The order of the low levels of BeH₂⁴⁺ (isosceles triangle with apex angle 120°, R = 2 bohr)

Two electrons move in the continuum around fixed nuclei: H(1) and H(2) are each a distance R from Be, at an angle of 120°, where R = 2. In atomic units Ĥ = h₁ + h₂ + 1/r₁₂, with h = −∇²/2 − 1/r_H(1) − 4/r_Be − 1/r_H(2). Energies omit the nuclear repulsion, 2·4/2 + 1/3.464 ≈ 4.289. The point group is C2v, with H(1) at (0, 1.73, −0.67), Be at (0, 0, 0.33) and H(2) at (0, −1.73, −0.67). Levels are numbered 1¹A₁, 2¹A₁, … in each sector. How much of their order can be proved?

Bounds are rounded outwards (lower ones down, upper ones up). Gaps come from the printed numbers.

The states of h below −1.37 are counted by the eigenvalues above 1 of its Birman–Schwinger kernel. Expanding that in 1518 Sturmians, with a bound on the rest, shows that eigenvalue number 15 is at most 0.943, so there are only 14: 7×a₁ + 3×b₂ + 3×b₁ + a₂. Gaussian orbitals |i⟩ approximate those, and 4×b₂ + 7×a₁ + 3×b₁ + a₂ more allow for correlation. Bounds on their residuals prove h ≥ Σ eᵢ|i⟩⟨i| − 1.37(1 − P), where P projects on all 29. These are the main ones used below, with their radius about the centre of charge, their mean inverse distance from each kind of centre (which shows where they sit) and their e:

orbital | √⟨r²⟩ | ⟨1/r_H(1)⟩ | ⟨1/r_Be⟩ | e
1a₁ | 0.544 | 0.50 | 4.00 | −9.003
2a₁ | 1.40 | 0.65 | 0.96 | −3.204
1b₂ | 1.43 | 0.64 | 0.93 | −3.165
1b₁ | 1.33 | 0.47 | 1.03 | −2.923
3a₁ | 1.6 | 0.43 | 1.04 | −2.822
2b₂ | 2.1 | 0.71 | 0.66 | −2.098
4a₁ | 2.1 | 0.71 | 0.64 | −2.034

Without repulsion a configuration has its bare energy, the sum of its e. A state with an electron outside P is only known to lie above −9.003 − 1.37 = −10.373, a ceiling on every bound from these orbitals. Bazley's projection restores part of the repulsion: by Cauchy–Schwarz, 1/r₁₂ is at least the operator that is (Q r₁₂ Q)⁻¹ on a set Q of configurations and 0 elsewhere, so that replacement lowers every level. Here Q holds all 841 products, and the true Ĥ in the same space gives upper bounds (12 s). Each gap is relative to the level's distance below the one-electron ion at −9.001.

level | leading configuration (uncertified) | its bare energy | lower | upper | gap
1¹A₁ | (1a₁)² 98% | −9.003 − 9.003 = −18.006 | −15.813 | −15.649 | 2.5%
1³A₁ | 1a₁ 2a₁ 94% | −9.003 − 3.204 = −12.207 | −11.479 | −11.471 | 0.32%
2¹A₁ | 1a₁ 2a₁ 91% | −9.003 − 3.204 = −12.207 | −11.401 | −11.378 | 0.97%
1³B₂ | 1a₁ 1b₂ 94% | −9.003 − 3.165 = −12.168 | −11.397 | −11.388 | 0.38%
1¹B₂ | 1a₁ 1b₂ 91% | −9.003 − 3.165 = −12.168 | −11.354 | −11.337 | 0.73%
1³B₁ | 1a₁ 1b₁ 95% | −9.003 − 2.923 = −11.926 | −11.072 | −11.060 | 0.58%
2³A₁ | 1a₁ 3a₁ 94% | −9.003 − 2.822 = −11.825 | −11.012 | −11.002 | 0.50%
1¹B₁ | 1a₁ 1b₁ 92% | −9.003 − 2.923 = −11.926 | −11.005 | −10.982 | 1.2%
3¹A₁ | 1a₁ 3a₁ 90% | −9.003 − 2.822 = −11.825 | −10.933 | −10.909 | 1.3%
2³B₂ | 1a₁ 2b₂ 93% | −9.003 − 2.098 = −11.101 | −10.503 | −10.473 | 2.0%
3³A₁ | 1a₁ 4a₁ 96% | −9.003 − 2.034 = −11.037 | −10.496 | −10.470 | 1.8%
2¹B₂ | 1a₁ 2b₂ 87% | −9.003 − 2.098 = −11.101 | −10.468 | −10.426 | 2.9%
4¹A₁ | 1a₁ 4a₁ 88% | −9.003 − 2.034 = −11.037 | −10.466 | −10.430 | 2.5%

The same calculation puts every other level at −10.373 or above, so exactly 7·1 + 6·3 = 25 states lie lower, counting each level's spin and spatial degeneracy. The proved order is 1¹A₁ < 1³A₁ < {2¹A₁, 1³B₂} < 1¹B₂ < 1³B₁ < {2³A₁, 1¹B₁} < 3¹A₁ < {2³B₂, 3³A₁} < {2¹B₂, 4¹A₁}, with overlapping enclosures in braces. Repulsion puts 3³A₁ below 2¹B₂, although 1a₁ 4a₁ starts 0.064 above 1a₁ 2b₂.

Separate Temple–Lehmann bounds with correlated Gaussians narrow 1¹A₁ to [−15.65750284, −15.65749648], 1³A₁ to [−11.472886, −11.472608], 2¹A₁ to [−11.37997, −11.37948], 1³B₂ to [−11.389614, −11.389130] and 3¹A₁ to [−10.9130, −10.9118]. That sharpens the order to 1¹A₁ < 1³A₁ < 1³B₂ < 2¹A₁ < 1¹B₂ < 1³B₁ < {2³A₁, 1¹B₁} < 3¹A₁ < {2³B₂, 3³A₁} < {2¹B₂, 4¹A₁}.

Where one configuration makes up at least half of both a triplet and a singlet of the same symmetry, the best of these enclosures test Hund's rule. The means are those of the pure configuration in each spin:

configuration | levels | ⟨r₁₂⟩ | ⟨1/r₁₂⟩ | singlet − triplet | lower level
1a₁ 2a₁ | 1³A₁, 2¹A₁ | 1.50, 1.46 | 0.793, 0.939 | [0.092638, 0.093406] | triplet
1a₁ 1b₂ | 1³B₂, 1¹B₂ | 1.43, 1.37 | 0.850, 0.963 | [0.035130, 0.052614] | triplet
1a₁ 1b₁ | 1³B₁, 1¹B₁ | 1.30, 1.23 | 0.928, 1.07 | [0.055, 0.090] | triplet
1a₁ 3a₁ | 2³A₁, 3¹A₁ | 1.39, 1.33 | 0.868, 1.03 | [0.0890, 0.1002] | triplet
1a₁ 2b₂ | 2³B₂, 2¹B₂ | 2.04, 2.02 | 0.621, 0.679 | [0.005, 0.077] | triplet
1a₁ 4a₁ | 3³A₁, 4¹A₁ | 2.10, 2.10 | 0.569, 0.620 | [0.004, 0.066] | triplet